The vertical singlet–triplet gap of isoalloxazine, by partitioning

Isoalloxazine, C₁₀H₆N₄O₂, has the SMILES O=c1nc2[nH]c3ccccc3nc-2c(=O)[nH]1, whose order numbers its heavy atoms. It is held planar, with these (y, z) in Å: O1 (−1.45, 4.69), C2 (−0.85, 3.63), N3 (−1.49, 2.40), C4 (−0.75, 1.32), N5 (−1.37, 0.10), C6 (−0.70, −1.10), C7 (−1.37, −2.34), C8 (−0.62, −3.51), C9 (0.78, −3.47), C10 (1.45, −2.26), C11 (0.72, −1.05), N12 (1.39, 0.15), C13 (0.72, 1.25), C14 (1.44, 2.57), O15 (2.65, 2.69), N16 (0.57, 3.64). Hydrogens lie on the outer bisectors, with N–H = 1.01 Å and C–H = 1.09 Å. Ĥ is the Coulomb Hamiltonian of 18 π electrons (92 more are frozen) in 11 orbitals: π₁² π₂² π₃² π₄² π₅² π₆² π₇² π₈² π₉² of Hartree–Fock (RHF) in 6-31G, and the lowest 2 of the 7 virtual π combinations closest to the STO-3G space. Its rounded integrals define a finite-basis problem, not the continuum one. Energies are in mEh, with totals counted from E(RHF) = −749.397 Eh. The Fock levels are π₁ −682 (18% on N5), π₂ −629 (22% on N16), π₃ −579, π₄ −537, π₅ −516 (25% on N12), π₆ −442 (23% on N3), π₇ −419 (40% on N16), π₈ −373 (30% on C7), π₉ −334 (21% on N3), π₁₀ 57 (27% on N12) and π₁₁ 145 (23% on C4). Percentages are uncertified weights of orbitals on atoms and, below, of vectors in excitations i → a of the RHF determinant (only the largest are listed). The active orbitals are then relaxed to minimize the mean energy of the two states below (CASSCF), and keep their names.

Bound G = E(triplet) − E(singlet) between the lowest states of each spin in these orbitals (labels in Cs), from growing sets of perturbatively selected configurations. Bounds are rounded outwards. Widths are taken from the printed bounds; other table entries, intermediate steps and diagnostics use unrounded values.

As an exception, the bounds on G come from the printed bounds on the two energies. The Ritz bound U is rounded up.

Each set starts from the heaviest configuration in its spin's lowest state, as found by an untimed diagonalization. The kept configurations give a Ritz bound U, with residual r. Replacing Ĥ's block among the others by anything smaller gives a lower bound, as a small Schur complement. Two choices are a flat floor q, and a scaled diagonal U + κ(D − U), with D each configuration's mean energy. The best q and κ are found from that whole block, and proved by Cholesky factorizations. For small r, the scaled bound is usually about U − e₂/κ, where e₂ = Σr²/(D − U) is the second-order correction.

The singlet (1210 ¹A′ states) starts from RHF's occupations. Its largest second-order terms are 4.92 (π₅² → π₁₀²), 2.10 (π₃ π₅ → π₁₀²) and 1.58 (π₉² → π₁₀²). With a residual norm of 190.95 and q = 129, the flat bound is 65.90 − √(63.10² + 190.95²) ≈ −135.3.
kept | ms | U | ‖r‖ | q | flat bound | e₂ | κ | scaled bound | state that limits κ
1 | 460 | 2.8 | 191 | 129 | −135.3 | 39.9 | 0.29 | −96.1 | 32% π₉ → π₁₀
7 | 440 | −9.9 | 173 | 135 | −126.6 | 29.9 | 0.34 | −82.9 | 38% π₉ → π₁₀
24 | 430 | −24.0 | 140 | 148 | −106.0 | 18.2 | 0.41 | −65.5 | 45% π₉ → π₁₀
83 | 390 | −42.3 | 78.8 | 254 | −66.0 | 4.95 | 0.54 | −52.3 | 2.2% π₄ π₅ π₉ → π₁₀ π₁₁²
225 | 420 | −47.5 | 40.7 | 372 | −52.3 | 0.903 | 0.58 | −49.3 | 2.9% π₅ π₆ π₈ → π₁₀ π₁₁²
545 | 840 | −48.53 | 16.4 | 379 | −49.31 | 0.133 | 0.66 | −48.76 | 3.0% π₁ π₅ π₇ → π₁₀ π₁₁²
With 225 kept, the scaled bound is 0.61 under the uncertified −48.694, and the flat one 3.6. Plain U − e₂ is no bound: with 1 kept it gives −37.1, above that −48.694.

The triplet (1485 ³A′ states) starts from π₉ → π₁₀. Left outside is a state that is 48% π₈ → π₁₀, too low for a useful κ. With a residual norm of 185.33 and q = 124, the flat bound is 141.04 − √(17.04² + 185.33²) ≈ −45.1.
kept | ms | U | ‖r‖ | q | flat bound | e₂ | κ | scaled bound | state that limits κ
1 | 390 | 158.1 | 185 | 124 | −45.1 | – | – | – | 48% π₈ → π₁₀
6 | 770 | 131.1 | 166 | 191 | −13.3 | 39.2 | 0.21 | 24.8 | 51% π₆ → π₁₀
26 | 1000 | 106.1 | 145 | 388 | 41.7 | 21.8 | 0.41 | 55.8 | 7.6% π₅ π₆ → π₁₀ π₁₁
97 | 840 | 90.1 | 113 | 466 | 54.9 | 10.7 | 0.51 | 67.8 | 8.8% π₆ π₈ → π₁₀ π₁₁
271 | 890 | 79.3 | 64.5 | 491 | 67.6 | 3.10 | 0.58 | 73.4 | 4.1% π₄ π₅ π₈ π₉ → π₁₀² π₁₁²
668 | 1400 | 75.73 | 20.5 | 590 | 74.76 | 0.265 | 0.61 | 75.24 | 6.6% π₄ π₅ π₈ π₉ → π₁₀² π₁₁²
With 271 kept, the scaled bound is 2.0 under the uncertified 75.414, and the flat one 7.8. Plain U − e₂ is no bound: with 6 kept it gives 91.9, above that 75.414. Ignoring the signs outside the kept 271, as Gershgorin's discs do, would cut κ from 0.58 to −0.87.

Row by row, with the better lower bound, G lies in [−47.9, 254.2], [34.7, 214.0], [79.8, 171.6], [110.1, 142.4], [120.9, 128.6] and [123.77, 124.49]. The last is [3.367, 3.388] eV, with a width of 0.58% of the uncertified |G| = 124.1 mEh. In this space the singlet is lower, as row 2 is the first to show.